The saturation field of the Hubbard model on a two-dimensional net with four-rings, hexagons and three sites per cell

Spin-½ electrons move on an infinite two-dimensional lattice with sites A, B and C in each cell. Each cell's bonds, with the far end's cell offset in brackets, are of two types:
  α: A–C, B–C, A–C(0,1), C–B(0,1)
  β: A–B(1,1)
Coordination numbers are 3 for A and B, and 4 for C.

  H = −Σ_bonds t T_ij + Σ_sites (U/2) q_i²,

with T_ij = Σ_σ (c†_iσ c_jσ + h.c.) and q_i = n_i − 1. Here t = 1 and U = 8. There is n = 1 electron per site. A field adds −ω times the total Sᶻ. What is the least ω = ω_c at which the state with all spins up is a ground state?

Bounds are rounded outwards (lower ones down, upper ones up), and Lanczos's values of Δ up; a tiny safety margin can shift even round values. Percentages come from the printed bounds.

A lower bound on ω_c. The polarized state cannot hop, and is an eigenstate of H with energy 0 per site. If one flipped spin changes H by Δ, a dilute gas of them wins for ω < −Δ. Apply −2 S⁻_A − 2 S⁻_B + 3 S⁻_C, summed over the cells R with phase exp(ik·R) at k = (π, 0). Lanczos's recursion from this state has the diagonal elements 0, 8, 51816/6481, ≈8.0040, ≈7.9455 and squared couplings 232/17, 6481/493, ≈10.421, ≈12.528. Numbers marked ≈ are rounded from exact fractions, which the later steps use. Two vectors give Δ = 4 − √(16 + 232/17) ≤ −1.4449, and further ones −1.6473, −1.6753 and −1.6803.
A larger basis has every configuration, up to translation, that H reaches in a few steps from a flip within one site. With 153 of them, the lowest Δ is about −1.500 at k = (0, 0), −1.301 at (0, π/2), −0.964 at (0, π), −1.304 at (2π/3, 2π/3), −1.681 at (π, 0), −1.477 at (π, π/2) and −1.003 at (π, π). At k = (π, 0) the proved bounds are:
steps | configurations | ω_c is at least
1 | 13 | 1.4458
2 | 33 | 1.6481
3 | 63 | 1.6762
4 | 103 | 1.6807
6 | 213 | 1.6815
Going on to 783 configurations adds nothing at this precision.
The flip can also fall apart. A hole at k = (π, 0) changes H by at most 0.6278, and a distant down electron at k = (0, 0) by at most 0.6278, which together prove nothing.

An upper bound. Spread the terms of one cell of H − ωSᶻ over equivalent places in a cluster operator h, or in several (I, II, …). The whole is then a positive sum of symmetric copies of these, so if all spins up is lowest in each, it is an exact ground state. The table has the least ω for which this was proved, with each type of term's total shared equally and with the shares optimized. In equal sharing, each of several clusters counts once for every symmetric copy that it has per cell. The equivalent sites are A ~ B. Sites are named by position, so B10 is site B of cell (1,0).
row | sites | bonds | equal weights | optimized | excess over 1.6815 | seconds
(a) | A00 B11; A00 C00 | 1β; 1α | 4.001 | 3.832 | 128% | <0.1
(b) | A00 C00 B11 | 1α 1β | 5.057 | 3.191 | 90% | 0.1
(c) | A00 C00 C01 B11 | 2α 1β | 4.256 | 2.544 | 51% | 0.1
(d) | A00 C00 B01 C01 B11 | 4α 1β | 2.975 | 2.336 | 39% | 0.3
(e) | A00 A01 C01 B11 C11 B12 | 4α 2β | 2.674 | 2.674 | 59% | 0.5
(f) | A00 A10 C10 B11 C11 B21 | 4α 2β | 3.741 | 2.235 | 33% | 0.7
(g) | A00 C00 A01 B01 C01 B02 B11 | 6α 1β | 3.351 | 2.073 | 23% | 3

Row (a), with sites numbered from 1 as listed, has bonds β 12 in I and α 12 in II. At ω = 3.84, take
  h on I = −T_12 + 1.855(q_1² + q_2²)/2 − 2.56(Sᶻ_1 + Sᶻ_2)/2.
  h on II = −4 T_12 + 6.145 q_1² + 4 q_2² − 5.12 Sᶻ_1 − 3.84 Sᶻ_2.
All spins up has −1.28 and −4.48. With Sᶻ lower by ½, 1, 3/2, … the lowest levels exceed that by about 0.57, 0.003, 1.85, 2.56 on I; 3.08, 0.009, 7.72, 8.96 on II. So ω_c ≤ 3.84. The table's 3.832 has a separate certificate, not shown, with less rounded coefficients.

Row (b) has bonds α 12, β 13. At ω = 3.2, take
  h = −4 T_12 − T_13 + 8.171 q_1² − 0.171 q_3² + 4 q_2² − 5.805 Sᶻ_1 − 0.595 Sᶻ_3 − 3.2 Sᶻ_2.
All spins up has −4.8. The levels exceed that by about 0.005, 0.01, 0.21, 0.66, 8.54, 9.60. So ω_c ≤ 3.2. The table's 3.191 has a separate certificate.

Row (d) has bonds α 12 14 23 34, β 15. At ω = 2.34, take
  h = −3.103(T_12 + T_14)/2 − 0.897(T_23 + T_34)/2 − T_15 + 7.16 q_1² + 0.766 q_3² + 0.074 q_5² + 4(q_2² + q_4²)/2 − 3.251 Sᶻ_1 − 0.745 Sᶻ_3 − 0.684 Sᶻ_5 − 2.34(Sᶻ_2 + Sᶻ_4)/2.
All spins up has −3.51. The levels exceed that by about 0.25, 0.003, 0.36, 0.50, 1.19, 1.35, 2.23, 2.43, 6.43, 7.02. So ω_c ≤ 2.34. The table's 2.336 has a separate certificate.

Row (f) has bonds α 23 25 34 45, β 14 26. At ω = 2.24, take
  h = −4(T_23 + T_25 + T_34 + T_45)/4 − (T_14 + T_26)/2 + 0.029(q_1² + q_6²)/2 + 7.971(q_2² + q_4²)/2 + 4(q_3² + q_5²)/2 − 0.586(Sᶻ_1 + Sᶻ_6)/2 − 3.894(Sᶻ_2 + Sᶻ_4)/2 − 2.24(Sᶻ_3 + Sᶻ_5)/2.
All spins up has −3.36. The levels exceed that by about 0.08, 0.003, 0.10, 0.17, 0.37, 0.49, 1.18, 1.29, 3.44, 3.69, 6.37, 6.72. So ω_c ≤ 2.24. The table's 2.235 has a separate certificate.

Row (g) is best, and equal weights reach only 2.674. Result: 1.6815 ≤ ω_c ≤ 2.073. So no larger complex can lie more than 0.3915 per flip below the best of the trial states. The upper bound comes from row (g), by a separate certificate that is not shown.